A waveguide of width 2 with three bulges

x | 0 | 2 | 6 | 12 | 14 | 16 | 20 | 24 | 26 | 32 | 36
ceiling | 2 | −1 | 0 | 2 | 1 | 1 | 3 | 4 | 4 | 7 | 4
floor | 0 | −2 | −3 | −2 | −1 | 0 | 1 | 1 | 2 | 3 | 2

Two hard walls run straight between these heights, and level beyond them. Bound the eigenvalues λₙ of −∇² below the continuum.

Bounds are rounded outwards (lower ones down, upper ones up), and all levels with the potential V are rounded down. Gaps and percentages come from the printed numbers.

The continuum's edge is π²/4 = 2.467401. A cross-section of width w costs at least V = π²/w², so the lowest level of −f″ + Vf is a lower bound. Trial states f(x) times the local transverse ground state instead see W = V + (π²(a² + ab + b²)/3 + (a − b)²/4)/w², where a and b are the floor's and ceiling's slopes. So every level of −f″ + Wf is an upper bound (Born–Huang).

x | w | a, b | Ww²
0 to 2 | 2 to 1 | −1, −3/2 | 31π²/12 + 1/16 = 25.56
2 to 6 | 1 to 3 | −1/4, 1/4 | 49π²/48 + 1/16 = 10.14
6 to 12 | 3 to 4 | 1/6, 1/3 | 115π²/108 + 1/144 = 10.52
12 to 14 | 4 to 2 | 1/2, −1/2 | 13π²/12 + 1/4 = 10.94
14 to 16 | 2 to 1 | 1/2, 0 | 13π²/12 + 1/16 = 10.75
16 to 20 | 1 to 2 | 1/4, 1/2 | 55π²/48 + 1/64 = 11.32
20 to 24 | 2 to 3 | 0, 1/4 | 49π²/48 + 1/64 = 10.09
24 to 26 | 3 to 2 | 1/2, 0 | 13π²/12 + 1/16 = 10.75
26 to 32 | 2 to 4 | 1/6, 1/2 | 121π²/108 + 1/36 = 11.09
32 to 36 | 4 to 2 | −1/4, −3/4 | 61π²/48 + 1/16 = 12.61

At the energy edge − κ², the solution that decays on the left starts with f′/f = κ. By Sturm, a level lies lower exactly if f has a node or ends with f′/f < −κ. In unit steps, integrate with each step's least V at κ = 1.3, and with its largest W at κ = 1.2. The integration carries unrounded values.

to x | w there | least V | f′/f | largest W | f′/f
1 | 3/2 | 2.467 | 1.300 | 11.360 | 3.210
2 | 1 | 4.386 | 1.884 | 25.559 | 5.0
3 | 3/2 | 4.386 | 1.899 | 10.138 | 3.022
4 | 2 | 2.467 | 1.337 | 4.506 | 1.886
5 | 5/2 | 1.579 | 0.956 | 2.534 | 1.273
6 | 3 | 1.097 | 0.667 | 1.622 | 0.857
7 | 19/6 | 0.984 | 0.530 | 1.168 | 0.545
8 | 10/3 | 0.888 | 0.421 | 1.049 | 0.367
9 | 7/2 | 0.806 | 0.317 | 0.946 | 0.206
10 | 11/3 | 0.734 | 0.207 | 0.858 | 0.022
11 | 23/6 | 0.672 | 0.080 | 0.782 | −0.239
12 | 4 | 0.617 | −0.083 | 0.716 | −0.803
13 | 3 | 0.617 | −0.277 | 1.216 | −2.566
14 | 2 | 1.097 | 0.016 | 2.736 | node
15 | 3/2 | 2.467 | 1.124 | 4.780 | –
16 | 1 | 4.386 | 1.878 | 10.755 | –
17 | 5/4 | 6.317 | 2.349 | 11.325 | –
18 | 3/2 | 4.386 | 1.909 | 7.248 | –
19 | 7/4 | 3.223 | 1.577 | 5.033 | –
20 | 2 | 2.467 | 1.319 | 3.698 | –
21 | 9/4 | 1.950 | 1.107 | 2.523 | –
22 | 5/2 | 1.579 | 0.928 | 1.993 | –
23 | 11/4 | 1.305 | 0.769 | 1.615 | –
24 | 3 | 1.097 | 0.624 | 1.334 | –
25 | 5/2 | 1.097 | 0.583 | 1.721 | –
26 | 2 | 1.579 | 0.834 | 2.689 | –
27 | 7/3 | 1.813 | 0.992 | 2.771 | –
28 | 8/3 | 1.388 | 0.821 | 2.036 | –
29 | 3 | 1.097 | 0.637 | 1.559 | –
30 | 10/3 | 0.888 | 0.461 | 1.232 | –
31 | 11/3 | 0.734 | 0.284 | 0.998 | –
32 | 4 | 0.617 | 0.088 | 0.825 | –
33 | 7/2 | 0.617 | −0.075 | 1.029 | –
34 | 3 | 0.806 | −0.051 | 1.401 | –
35 | 5/2 | 1.097 | 0.250 | 2.017 | –
36 | 2 | 1.579 | 0.741 | 3.151 | –

The first ends above −1.3 with no node, so no level is below 0.7774. The second has a node, so λ₁ ≤ 1.028. These and finer steps give these levels, where with V only the first is a bound:

step | levels with V | with W
1 | 0.8276, 0.8564, 1.175, 1.312, 1.429, 1.600, 1.773, 2.065, 2.125, 2.343 | 1.016, 1.204, 1.470, 1.829, 1.868, 2.058, 2.4078
1/4 | 0.8690, 0.9139, 1.244, 1.413, 1.539, 1.715, 1.901, 2.229, 2.287, 2.4565 | 0.9565, 1.106, 1.365, 1.673, 1.709, 1.877, 2.222
1/32 | 0.8826, 0.9334, 1.268, 1.444, 1.576, 1.753, 1.941, 2.281, 2.342 | 0.9413, 1.082, 1.339, 1.632, 1.671, 1.833, 2.172, 2.4292, 2.4346

Cutting off a lead 1.5 widths down with a Robin wall of coefficient κ leaves a tail that costs at least its threshold minus κ². So λₙ is at least the smaller of that and the cut region's n-th level, which finite elements bound by Lehmann–Goerisch. The same functions, with tails that decay at the rate κ, give upper bounds. Binding is the edge minus the upper bound.

n | κ | lower | upper | binding/edge | gap/binding
1 | 1.239 | 0.931948 | 0.931949 | 62.2% | 6.5×10⁻⁵%
2 | 1.196 | 1.03462 | 1.03463 | 58.1% | 0.00070%
3 | 1.074 | 1.31335 | 1.31336 | 46.8% | 0.00087%
4 | 0.9339 | 1.59497 | 1.59498 | 35.4% | 0.0011%
5 | 0.9066 | 1.64521 | 1.64522 | 33.3% | 0.0012%
6 | 0.8244 | 1.78751 | 1.78752 | 27.6% | 0.0015%
7 | 0.6264 | 2.07488 | 2.07490 | 15.9% | 0.0051%
8 | 0.3175 | 2.36651 | 2.36652 | 4.09% | 0.0099%
9 | 0.3067 | 2.37330 | 2.37331 | 3.81% | 0.011%

Neumann cuts at x = 0 and 36 leave level 10 at or above 2.576, so exactly nine levels lie below the edge. Of the binding energies of the first nine, in steps of 1/32, V gives 103%, 107%, 104%, 117%, 108%, 105%, 134%, 185% and 133%, and W gives 99%, 97%, 98%, 96%, 97%, 93%, 75%, 38% and 35%.